Shooting with a truncated series for a quartic potential on the half-line

A particle on the half-line x > 0, with ψ(0) = 0, has H = −d²/dx² + V with V = x⁴/2 (ħ²/2m = 1). E₀ is its lowest energy. Enclose E₀ with a few terms of a Taylor series.

Bounds are rounded outwards (lower ones down, upper ones up). Gaps and percentages come from the rounded numbers as printed.

Writing ψ = xf(x) makes f a radial function in 3 dimensions, with ∇²f = f″ + 2f′/x and weight x².

Solve (H − E)Pφ = 0 by a series P = Σcₙxⁿ with c₀ = 1, and cut it off, leaving (H − E)Pφ = Rφ. If P > 0 and R ≥ 0, Barta's inequality gives E₀ ≥ E. If R ≤ 0 up to a first zero of P, then Pφ cut off there is a trial state, and E₀ ≤ E.

With E = 8/3 and φ = e^(−x²/2), n(n + 1)cₙ = (2n − 11/3)cₙ₋₂ − cₙ₋₄ + (1/2)cₙ₋₆. So c₂ = (1/3)/6 = 1/18, c₄ = (13/54 − 1)/20 = −41/1080 and c₆ = (−205/648 − 1/18 + 1/2)/42 = 83/27216. Stopping there,
  P = 83x⁶/27216 − 41x⁴/1080 + x²/18 + 1 = (x² − 9)²(83x²/27216 + 1/81) + 13x⁴/2835 + 31x²/1008 > 0
  R = 83x¹⁰/54432 − 1499x⁸/68040 + 42193x⁶/408240 = (83/54432)x⁶(x² − 8)² + 23x⁸/9720 + 2353x⁶/408240 ≥ 0
so E₀ ≥ 8/3 > 2.66.

With E = 7/2 and φ = e^(−3x²/4), n(n + 1)cₙ = (3n − 5)cₙ₋₂ − (9/4)cₙ₋₄ + (1/2)cₙ₋₆. So c₂ = 1/6 and c₄ = (7/6 − 9/4)/20 = −13/240. Stopping there,
  P(3) = 1 + 3/2 − 351/80 < 0
  −R = 13x⁸/480 − 197x⁶/960 + 139x⁴/240 = (13/480)x⁴(x² − 197/52)² + 3803x⁴/19968 ≥ 0 up to x = 3
so E₀ ≤ 7/2 = 3.5.

So 2.66 ≤ E₀ ≤ 3.50, a gap of 28% of the zero-point energy. Numerically (uncertified) E₀ ≈ 3.016. On the same scale the lower bound misses it by 12%, and the upper by 16%.